Klein–Gordon levels of a pion bound to a uniformly charged Sn nucleus, from both sides

In the continuum in three dimensions (ħ = c = 1, unit mass), (E − V)²ψ = (1 − ∇²)ψ with V = −0.365(3 − r²/17.64)/8.4 for r < 4.2 and −0.365/r beyond. This models a fixed nucleus with Z = 50, with rounded parameters and no other forces, and mc² is taken as 139.6 MeV. Bound the lowest positive E for ℓ = 0, ℓ = 1 and ℓ = 2. Errors are relative to the binding energy 1 − E.

Bounds are rounded outwards (lower ones down, upper ones up). Errors come from the printed numbers.

In each sector, and for any φ(r), completing a square gives 1 − ∇² ≥ M = 1 + φ′ + (2ℓ + 2)φ/r − φ². A solution needs (E − V)² ≥ M somewhere, and V ≤ 0, so E ≥ inf L with L = V + √M. From above, a trial energy E < 1 is at or above the level once ⟨(E − V)²⟩ ≥ 1 + ⟨p²⟩ in some state, so any reduced radial function u gives E ≤ ⟨V⟩ + √(1 + ⟨p²⟩ − ⟨V²⟩ + ⟨V⟩²). From a simple start, and with coefficients from convex optimization, each step adds the term that does best and can be rounded and proved in interval arithmetic, with near ties going to the shorter formula. A few of the others, picked by rank, are compared with it, using unrounded and uncertified optima. The tables give L at a few radii, the lower bound's error, and the time to round and prove it. Errors are measured from the middle of a validated node count's interval.

Take ℓ = 0. As V ≥ −0.365/r, N = ½ + √(0.25 − 0.133225) ≈ 0.841724 gives E ≥ N/√(N² + 0.133225) ≥ 0.9174 (85%).
1. With φ = 0.3, M = 0.6/r + 0.91 and L ≥ 0.9385, tightest at r ≈ 3.9.
2. Adding r e^(−0.1r) removes 78% of the error. That gain would be 98% as large with r/(100 + r²) and 32% with 1/(0.5 + r). The constant drops out. With φ = 0.076r e^(−0.1r), M = 1 + 0.228e^(−0.1r) − 0.0076r e^(−0.1r) − 0.005776r²e^(−0.2r) and L ≥ 0.9516, tightest at r ≈ 3.2.
A node count gives 0.9552406 < E < 0.9552407.
step | L(1) | L(3) | L(5.5) | L(9.1) | L(20) | error | time
1 | 1.1009 | 0.9454 | 0.9431 | 0.9478 | 0.9513 | 37% | 20 ms
2 | 0.9651 | 0.9518 | 0.9580 | 0.9531 | 0.9656 | 8.1% | 40 ms
u = r e^(−0.22r) has ⟨p²⟩ = 0.0484, ⟨V⟩ ≈ −0.06672 and ⟨V²⟩ ≈ 0.00541, so the root is about 1.02345 and E ≤ 0.9568 (3.5%). u = r e^(−0.293√(r² + 16)) has ⟨p²⟩ ≈ 0.0530504, ⟨V⟩ ≈ −0.0705189 and ⟨V²⟩ ≈ 0.0058059, so the root is about 1.0257765 and E ≤ 0.955258 (0.039%). The Schrödinger level, near 0.955979 with its rest mass, is too high by about 1.6%.

Take ℓ = 1. As V ≥ −0.365/r, N = ½ + √(2.25 − 0.133225) ≈ 1.95491 gives E ≥ N/√(N² + 0.133225) ≥ 0.98301 (1.8%).
1. With φ = 0.1872, M = 0.7488/r + 0.96495616 and L ≥ 0.9822, tightest at r ≈ 4.1 and ∞.
2. Adding r/(4 + r²) removes 74% of the error. That gain would be 98% as large with 1/(2 + r). With φ = 0.1833 + 0.046r/(4 + r²), M = 0.7332/r + 0.96640111 + 0.23/(4 + r²) − 0.0168636r/(4 + r²) − 0.094116r²/(4 + r²)² and L ≥ 0.98302, tightest at r ≈ 4.2 and 13.
A node count gives 0.98331333 < E < 0.98331334.
step | L(4) | L(7.6) | L(13) | L(20) | L(30) | error | time
1 | 0.9824 | 0.9832 | 0.9831 | 0.9829 | 0.9828 | 6.7% | 20 ms
2 | 0.98333 | 0.98304 | 0.98303 | 0.98303 | 0.98304 | 1.8% | 80 ms
u = r² e^(−0.18r) has ⟨p²⟩ = 0.0324, ⟨V⟩ ≈ −0.0325871 and ⟨V²⟩ ≈ 0.0013586, so the root is about 1.0159249 and E ≤ 0.983338 (0.15%). u = r² e^(−0.186√(r² + 6.25)) has ⟨p²⟩ ≈ 0.03264745, ⟨V⟩ ≈ −0.03273612 and ⟨V²⟩ ≈ 0.00135524, so the root is about 1.01605308 and E ≤ 0.9833170 (0.022%).

Take ℓ = 2. As V ≥ −0.365/r, N = ½ + √(6.25 − 0.133225) ≈ 2.973211 gives E ≥ N/√(N² + 0.133225) ≥ 0.99254875 (0.0092%).
1. With φ = 0.126, M = 0.756/r + 0.984124 and L ≥ 0.99201, tightest at r ≈ 4.1 and ∞.
2. Adding r/(1 + r²) removes 99.7% of the error. That gain would be 99.6% as large with r/(1 + r). With φ = 0.12182 + 0.0277r/(1 + r²), M = 0.73092/r + 0.9851598876 + 0.1939/(1 + r²) − 0.006748828r/(1 + r²) − 0.05616729r²/(1 + r²)² and L ≥ 0.992548, tightest at r ≈ 4.2 and 24.
3. Adding r/(25 + r²) removes 48% of the error. That gain would be 95% as large with r/√(400 + r²). With φ = 0.121848 + 0.0285r/(1 + r²) − 0.0017r/(25 + r²), φ′ + 6φ/r = 0.731088/r + 0.0285(7 + 5r²)/(1 + r²)² − 0.0085(35 + r²)/(25 + r²)² and L ≥ 0.99254869, tightest at r ≈ 22.
A node count gives 0.992549438 < E < 0.992549439.
step | L(9) | L(18) | L(27) | L(39) | L(60) | error | time
1 | 0.99295 | 0.99270 | 0.99253 | 0.99239 | 0.99228 | 7.2% | 20 ms
2 | 0.9925565 | 0.9925485 | 0.9925482 | 0.9925487 | 0.9925496 | 0.019% | 0.1 s
3 | 0.99255023 | 0.99254871 | 0.99254870 | 0.99254873 | 0.99254874 | 0.010% | 0.2 s
u = r³ e^(−0.12r) has ⟨p²⟩ = 9/625 = 0.0144, ⟨V⟩ ≈ −0.01459948 and ⟨V²⟩ ≈ 0.00025566, so the root is about 1.00715316 and E ≤ 0.9925537 (0.057%). u = r^2.96 e^(−0.121r) has ⟨p²⟩ ≈ 0.015039920, ⟨V⟩ ≈ −0.014919950 and ⟨V²⟩ ≈ 0.000267706, so the root is about 1.007469513 and E ≤ 0.99254957 (0.0018%).

Without the node counts, the best bounds above put the steps from one of these levels to the next between 3.87 and 4.43 MeV, and between 1.288 and 1.331 MeV.